Temple's bound for an excited level of Li₂H₇¹²⁺ as a piece of the honeycomb lattice

Nuclei 1–9, of charges 1, 1, 3, 1, 1, 3, 1, 1, 1, are fixed in the xy plane at (0,0), (0,6), (2,0), (2,2), (2,4), (2,6), (3,1), (3,3) and (3,5), with x in units of 0.25 and y in units of 0.25√3. An electron in ℝ³, at distances r₁, …, r₉ from them, has H = −½Δ − 1/r₁ − 1/r₂ − 3/r₃ − 1/r₄ − 1/r₅ − 3/r₆ − 1/r₇ − 1/r₈ − 1/r₉ in atomic units. We enclose the lowest level E that transforms like y under C₂v, about the centroid, from a trial function's mean ⟨H⟩ and variance σ².

Bounds are rounded outwards (lower ones down, upper ones up), and gaps come from the printed numbers. Each basis's ⟨H⟩ and Eckart's numerator are rounded up, and ρ and Eckart's denominator down.

The point group C₂v makes the sites within {1,2}, {3,6}, {4,5} and {7,9} equivalent. The distances, which the sums use unrounded, are
site | to 1,2 | to 3,6 | to 4,5 | to 7,9 | to 8 | others' charge/distance, summed
1 | 2.60 | 0.5, 2.65 | 1, 1.80 | 0.866, 2.29 | 1.5 | 11.3
3 | 0.5, 2.65 | 2.60 | 0.866, 1.73 | 0.5, 2.18 | 1.32 | 8.48
4 | 1, 1.80 | 0.866, 1.73 | 0.866 | 0.5, 1.32 | 0.5 | 12.7
7 | 0.866, 2.29 | 0.5, 2.18 | 0.5, 1.32 | 1.73 | 0.866 | 13.5
8 | 1.5 (×2) | 1.32 (×2) | 0.5 (×2) | 0.866 (×2) | – | 12.2

All trial functions below have E's symmetry. If ρ is at most the next level of that symmetry, then ⟨(H−E)(H−ρ)⟩ ≥ 0, so E ≥ ⟨H⟩ − σ²/(ρ − ⟨H⟩) once ⟨H⟩ < ρ. Birman–Schwinger with N Sturmian shells on each of the 9 sites and a bounded tail certifies these floors under the first three such levels:
N | lowest | second | third | time
2 | −21.0 | −14.6 | −13.7 | 30 ms
4 | −15.4 | −10.1 | −8.86 | 30 ms
6 | −13.8 | −8.95 | −7.77 | 90 ms
8 | −13.3 | −8.58 | −7.50 | 0.2 s
11 | −13.10 | −8.425 | −7.404 | 2.4 s
So take ρ = −8.43.

As a first trial function u, add up
−e^(−1.2rᵢ²) + 2e^(−10rᵢ²) for i = 1, and its negative for i = 2;
3e^(−1.2rᵢ²) + 10e^(−10rᵢ²) for i = 3, and its negative for i = 6;
3e^(−1.2rᵢ²) + e^(−10rᵢ²) for i = 4, and its negative for i = 5;
−e^(−1.2rᵢ²) + 3e^(−10rᵢ²) for i = 7, and its negative for i = 9.
With T = −½Δ and V = T − H, normalized u has ⟨T⟩ = 5.17, ⟨V⟩ = 17.70, ‖Tu‖² = 81.6, 2⟨Tu,Vu⟩ = 277.6 and ⟨V²⟩ = 386.8. So ⟨H⟩ is in [−12.54, −12.53] and σ² = ‖Hu‖² − ⟨H⟩² ≈ 81.6 − 277.6 + 386.8 − 157.2, from unrounded integrals, is at most 33.7, which gives E ≥ −12.54 − 33.7/4.1 ≥ −20.8.

Now give each site Gaussians with exponents 0.1×2.5ʲ, j = 0–32 for s, 0–16 for p, 0–7 for d and 2–5 for f, and keep their combinations of that symmetry; the interval integrals take 58 s. Temple uses the Ritz vector, and Lehmann's bound is Temple's maximized over the basis, which grows in j or in angular momentum, whichever gives the smaller σ². The split is the percentage of σ² within 0.04 of a site, from 0.04 to 0.4, and beyond 0.4 (uncertified).
basis | size | ⟨H⟩ | σ² ≤ | split | Temple | Lehmann | its gap/(−E)
s, j≤4 | 20 | −12.57 | 25.1 | 41/52/7 | −18.7 | −15.5 | 23%
s, j≤7 | 32 | −12.92 | 16.0 | 84/14/2 | −16.5 | −14.4 | 11%
s, j≤11 | 48 | −12.937 | 3.84 | 76/17/7 | −13.79 | −13.58 | 5.0%
s, j≤16 | 68 | −12.937 | 1.22 | 26/53/21 | −13.21 | −13.18 | 1.9%
sp, j≤16 | 221 | −12.9893 | 0.328 | 93/5/2 | −13.062 | −13.050 | 0.47%
sp, j≤21 | 241 | −12.9893 | 0.0545 | 58/29/13 | −13.002 | −13.001 | 0.090%
sp, j≤26 | 261 | −12.98939 | 0.0264 | 14/60/26 | −12.9952 | −12.9946 | 0.040%
spd, j≤26 | 365 | −12.989819 | 0.00432 | 73/16/11 | −12.99077 | −12.99073 | 0.0070%
spd, j≤32 | 389 | −12.989819 | 0.00140 | 17/51/32 | −12.99013 | −12.99010 | 0.0022%
spdf, j≤32 | 461 | −12.989828 | 0.000807 | 30/55/15 | −12.99001 | −12.98999 | 0.0012%
In the last row Temple's bound is 0.000807/4.56 ≈ 0.00018 under ⟨H⟩, and beats the Sturmian floor −13.10.

Raising the top exponent from 232831 to 2.3×10⁷ divides σ² by 6.0 and lifts Temple's bound by 0.060, while the unrounded ⟨H⟩ moves by 5×10⁻⁸. A missing cusp costs variance in proportion to (charge × ψ)² at the site. The best ψ has |ψ| = 0.60 at {1,2}, |ψ| = 2.1 at {3,6}, |ψ| = 0.41 at {4,5}, |ψ| = 0.86 at {7,9} and |ψ| < 0.0001 at {8}, which, counting every site, predicts shares of 1%, 97%, <1%, 2% and <1%; within 0.04 of the sites, the row sp, j≤16 has 1%, 97%, <1%, 2% and <1%. In the row s, j≤7, Lehmann's vector cuts Temple's error, measured from −12.989828, 2.5-fold although only 52% of it is the wanted state; 45% is the last row's second Ritz state, at −8.35.

Leaving out some of the 461 functions moves the two unrounded bounds as follows:
left out | ⟨H⟩ rises by | Lehmann falls by
j>11 | 4.6×10⁻⁵ | 0.28
exponents up to 0.25 | 4.4×10⁻⁷ | 1.6×10⁻⁶
p | 0.00079 | 0.013
d | 0.00011 | 0.0020
f | 8.7×10⁻⁶ | 0.00011
those on {1,2} | 0.0028 | 0.042
those on {3,6} | 0.19 | 0.37
those on {4,5} | 0.0012 | 0.010
those on {7,9} | 0.0048 | 0.064
those on {8} | 4.1×10⁻⁶ | 0.00012

The second level's floor from N = 2, −14.6, is under E itself and can't serve as ρ. With ρ = −10.1 from N = 4, Temple's last gap would be 0.00028 in place of 0.00018. Lehmann's method with two levels under ρ = −7.41 gives E ≥ −12.98996. Its floor for the second level of this symmetry, with the second Ritz value, puts that level in [−8.34743, −8.34715], which is [4.64239, 4.64281] above E. By Eckart's inequality, at most (⟨H⟩ − E)/(ρ − E) ≤ 0.00014/4.55 ≤ 3.1×10⁻⁵ of the last Ritz vector's squared norm lies outside the true state. Altogether −12.98996 ≤ E ≤ −12.989828.